Quantum bond vibrations in an acyclic C₁₁H₁₃⁺ skeleton

In a Su–Schrieffer–Heeger model without Coulomb terms, 10 π electrons in all, each of spin ½, move on 11 carbon atoms, bonded along 1–2–3–4–5–6–7–8, 2–11, 5–10, 6–9. The one-electron matrix h has −t on each of the 10 bonds, and each t is the coordinate of its own untruncated oscillator, with the potential (t − 1)²/κ and the quantum ω. In units of an unstrained bond's hopping, κ = 0.4 and ω = 0.1. Enclose the ground energy E, counted from the free oscillators' zero-point energy.

Bounds are rounded outwards (lower ones down, upper ones up), and both terms of a bond's energy are rounded so as to lower it. The tables' gaps come from the printed numbers.

At t = 1, det(x + h) = x(x³ + x² − 2x − 1)(x³ − x² − 2x + 1)(x⁴ − 5x² + 2). The occupied Hückel levels are −2.136, −1.802, −1.247, −0.662, −0.445, which give −12.584. A Lewis structure that doubles 2–11, 3–4, 5–10, 6–9, 7–8, at t = 1.4, gives E ≤ −5·2.4 = −12.

At any geometry the electrons' energy is at least −tr|X| − μ, with X = h − μ, and tr|X| ≤ tr(A + XA⁻¹X)/2 for every matrix A > 0. That is quadratic in the t's, so H lies above a set of softened harmonic oscillators. For μ = 0 and a diagonal A, each atom adds −A/2. A bond gains −ct², with c the mean of 1/A on its two atoms, and its ground energy is −c/(1 − κc) + (ω/2)(√(1 − κc) − 1).
A = 1.8, as in McClelland's bound, gives E ≥ −11·0.9 − 10(0.7143 + 0.006) = −17.103. Better, take A = 1.3 on the five atoms with one bond, 1.8 on the three atoms with two bonds and 2.2 on the three atoms with three bonds:
one bond of type 1–2: c = 155/234, 1 − κc = 86/117, energy −0.9012 − 0.0072
four bonds of type 1–3: c = 175/286, 1 − κc = 108/143, energy −0.8102 − 0.0066
one bond of type 2–2: c = 5/9, 1 − κc = 7/9, energy −0.7143 − 0.006
three bonds of type 2–3: c = 50/99, 1 − κc = 79/99, energy −0.633 − 0.0054
one bond of type 3–3: c = 5/11, 1 − κc = 9/11, energy −0.5556 − 0.0048
So E ≥ −(5·1.3 + 3·1.8 + 3·2.2)/2 − 1·0.9084 − 4·0.8168 − 1·0.7203 − 3·0.6384 − 1·0.5604 = −16.6215.

From above, relaxing the bonds to t = 1 + κp, with p the bond order, moves the levels to −2.61, −2.23, −1.62, −0.95, −0.67, at an elastic cost of 1.793. From the unrounded levels, that determinant gives E ≤ −14.351, and mixing in states with one phonon and one electron–hole pair gives E ≤ −14.369 (20 ms). The unrounded levels' HOMO–LUMO gap goes from 0.445 to 0.667. The tables give upper minus lower bound relative to the upper bound's gain over Hückel, here 1.785. The choice A = |X|, with μ at the Fermi level, makes the inequality exact at one geometry. At the relaxed one its diagonal is 1.00, 2.08, 1.57, 1.61, 1.98, 1.97, 1.69, 1.27, 1.17, 1.15, 1.00. The first two rows are worked above, and each later bound is a separate certificate with a full matrix A.
A | E ≥ | gap
a number | −17.103 | 153%
by number of bonds | −16.6215 | 126%
|X| with every t ≈ 1.25 | −14.629 | 15%
|X| at the relaxed geometry | −14.462 | 5.2%
optimized (20 ms) | −14.459 | 5.0%

At the relaxed geometry the comparison potential touches the true one and is convex, so for classical nuclei that geometry is the global minimum (to 10⁻⁶ in energy). The optimized A leaves frequencies of 0.55, 0.71, 0.75, 0.77, 0.79, 0.80, 0.85, 0.88, 0.90, 0.90 times ω. Against the determinant it loses 0.108, 2.1% of that in the potential's minimum and 97.9% in zero-point energy, while the phonon admixture gains 0.018. Uncertified:
bonds | Hückel p | relaxed t | mean t in the lower bound
1–2, 2–11 | 0.64 | 1.26 | 1.26
2–3 | 0.41 | 1.14 | 1.15
3–4, 6–9 | 0.83 | 1.35 | 1.34
4–5 | 0.44 | 1.16 | 1.16
5–6 | 0.37 | 1.13 | 1.14
5–10 | 0.81 | 1.34 | 1.34
6–7 | 0.41 | 1.15 | 1.15
7–8 | 0.91 | 1.37 | 1.37

one change | range of relaxed t | E ≥, relaxed A | E ≥, optimized A | E ≤ | gap
ω = 0.03 | as above | −14.385 | −14.385 | −14.357 | 1.6%
ω = 0.3 | as above | −14.683 | −14.663 | −14.402 | 14%
ω = 0.5 | as above | −14.904 | −14.856 | −14.431 | 23%
ω = 1 | as above | −15.456 | −15.304 | −14.487 | 43%
κ = 0.1 | 1.04 to 1.09 | −13.052 | −13.052 | −13.026 | 5.9%
κ = 0.2 | 1.07 to 1.18 | −13.521 | −13.520 | −13.471 | 5.5%
κ = 0.3 | 1.10 to 1.28 | −13.991 | −13.989 | −13.919 | 5.2%
κ = 1.2 | 1.33 to 2.15 | unstable | −18.278 | −18.054 | 4.1%
κ = 1.5 | 1.39 to 2.44 | unstable | −19.741 | −19.465 | 4.0%